A donor in a square quantum well in a strong magnetic field

A unit charge sits at the origin, and the electron is kept to −2 < z < 2 by hard walls, with no image forces. In effective atomic units the nonrelativistic electron has H = ½(p + A)² − 100 − 1/r, with A = 100(−y, x, 0), so B = 200, and the lowest Landau level is at 0. In the 3D continuum, enclose E, the lowest level with L_z = 0.

Bounds, including those on constants and percentages, are rounded outwards (lower ones down, upper ones up), as are the least and greatest depths. Gaps and percentages come from the printed numbers.

Binding is measured from the empty well's lowest level, (1/32)π² ≈ 0.30843.

The Landau level n costs 200n. Let Vₙ(z) be the attraction's element between levels 0 and n. A unit charge at the origin has V₀ = 10·g, with ζ = 10·|z| and g = √π exp(ζ²) erfc ζ. That peaks at √(100π) ≤ 17.8, where (Vₙ/V₀)² = 1/4, 9/64 and 25/256 for n = 1, 2, 3, and falls as 1/|z| − 0.005/|z|³. On n ≥ 1, a computed matrix norm gives 1/r ≤ 1.61n√B, so the attraction and E use at most 1.61/√200 + 0.30843/200 ≤ 0.12 of those levels' cost. Completing the square on them puts E between the lowest levels of the 1D wells V₀ and
  W = V₀ + Y/0.88,  Y = Σ Vₙχₙ over all n ≥ 1.
Freezing z gives χₙ = Vₙ/(200n), and Schur's test allows the smoothed χₙ = (200n + ½p_z²)⁻¹Vₙ, taken on the whole line. The table's Y is summed from unrounded Vₙ.
z | axial attraction | V₀ | V₁ | V₂ | frozen Y | smoothed Y
0 | ∞ | 17.7 | 8.86 | 6.6 | 0.69 | 0.35
0.025 | 40.0 | 13.7 | 5.18 | 3.2 | 0.18 | 0.14
0.05 | 20.0 | 10.9 | 3.18 | 1.7 | 0.060 | 0.064
0.1 | 10.0 | 7.58 | 1.37 | 0.50 | 0.010 | 0.014
0.2 | 5.00 | 4.53 | 0.370 | 0.072 | 7.0e-4 | 0.0011
0.5 | 2.00 | 1.96 | 0.0358 | 0.0018 | 6.4e-6 | 7.4e-6
2 | 0.500 | 0.499 | 6.20e-4 | 2.3e-6 | 1.9e-9 | 1.9e-9

The nodes of u″ = −q²u, q² = 2(depth + ε), count the levels below ε. Take ε = −5.51 with the frozen W's greatest depth in each step, and ε = −3.95 with V₀'s least. Start from u′(0) = 0, by symmetry, and carry q and u′/u unrounded.
z | greatest | q | final u′/u | least | q | final u′/u
0 to 0.01 | 18.6 | 5.12 | −0.262 | 15.8 | 4.87 | −0.237
0.01 to 0.03 | 16.4 | 4.67 | −0.703 | 13 | 4.25 | −0.603
0.03 to 0.05 | 13.2 | 3.92 | −1.03 | 10.9 | 3.73 | −0.892
0.05 to 0.07 | 11 | 3.31 | −1.27 | 9.31 | 3.27 | −1.13
0.07 to 0.1 | 9.37 | 2.78 | −1.56 | 7.57 | 2.69 | −1.39
0.1 to 0.13 | 7.61 | 2.05 | −1.77 | 6.32 | 2.18 | −1.60
0.13 to 0.18 | 6.35 | 1.30 | −2.04 | 4.93 | 1.40 | −1.85
0.18 to 0.24 | 4.95 | 1.06i | −2.24 | 3.86 | 0.424i | −2.07
0.24 to 0.33 | 3.88 | 1.81i | −2.44 | 2.89 | 1.46i | −2.30
0.33 to 0.5 | 2.91 | 2.28i | −2.65 | 1.95 | 2.00i | −2.64
0.5 to 2 | 1.97 | 2.66i | 1.99 | 0.499 | 2.63i | 3.42 (after a node)
With 0 and 1 nodes in z > 0, −5.51 ≤ E ≤ −3.95.

With fine steps, and χ₁ to χ_N smoothed and used in the trial f(z)(|0⟩ + Σχₙ|n⟩):
N | lower | upper | gap/binding | seconds
0 | −4.744 | −4.691 | 1.1% | 0.2
1 | −4.735 | −4.714 | 0.42% | 0.2
3 | −4.733 | −4.721 | 0.24% | 0.2
10 | −4.7312 | −4.7239 | 0.15% | 0.2
40 | −4.7310 | −4.7244 | 0.13% | 0.2
Relative gaps use the electron's binding energy at the best upper bound, 5.03283. The adiabatic approximation, which keeps V₀ alone, has its level between −4.6916 and −4.6912. So the fine steps account for a gap of at most 0.0080%, and that approximation misses between 0.65% and 0.80% of the binding.

The adiabatic state has ⟨V₀⟩ ≈ 6.40 and √⟨z²⟩ ≈ 0.300 (uncertified), and rms distance from the axis √(2/200) ≈ 0.100.

Varying L_z:
L_z | lower | upper
0 | −4.7310 | −4.7244
−1 | −3.34580 | −3.34494
−2 | −2.79845 | −2.79806
−3 | −2.47790 | −2.47766
−4 | −2.25828 | −2.25810
−5 | −2.09437 | −2.09422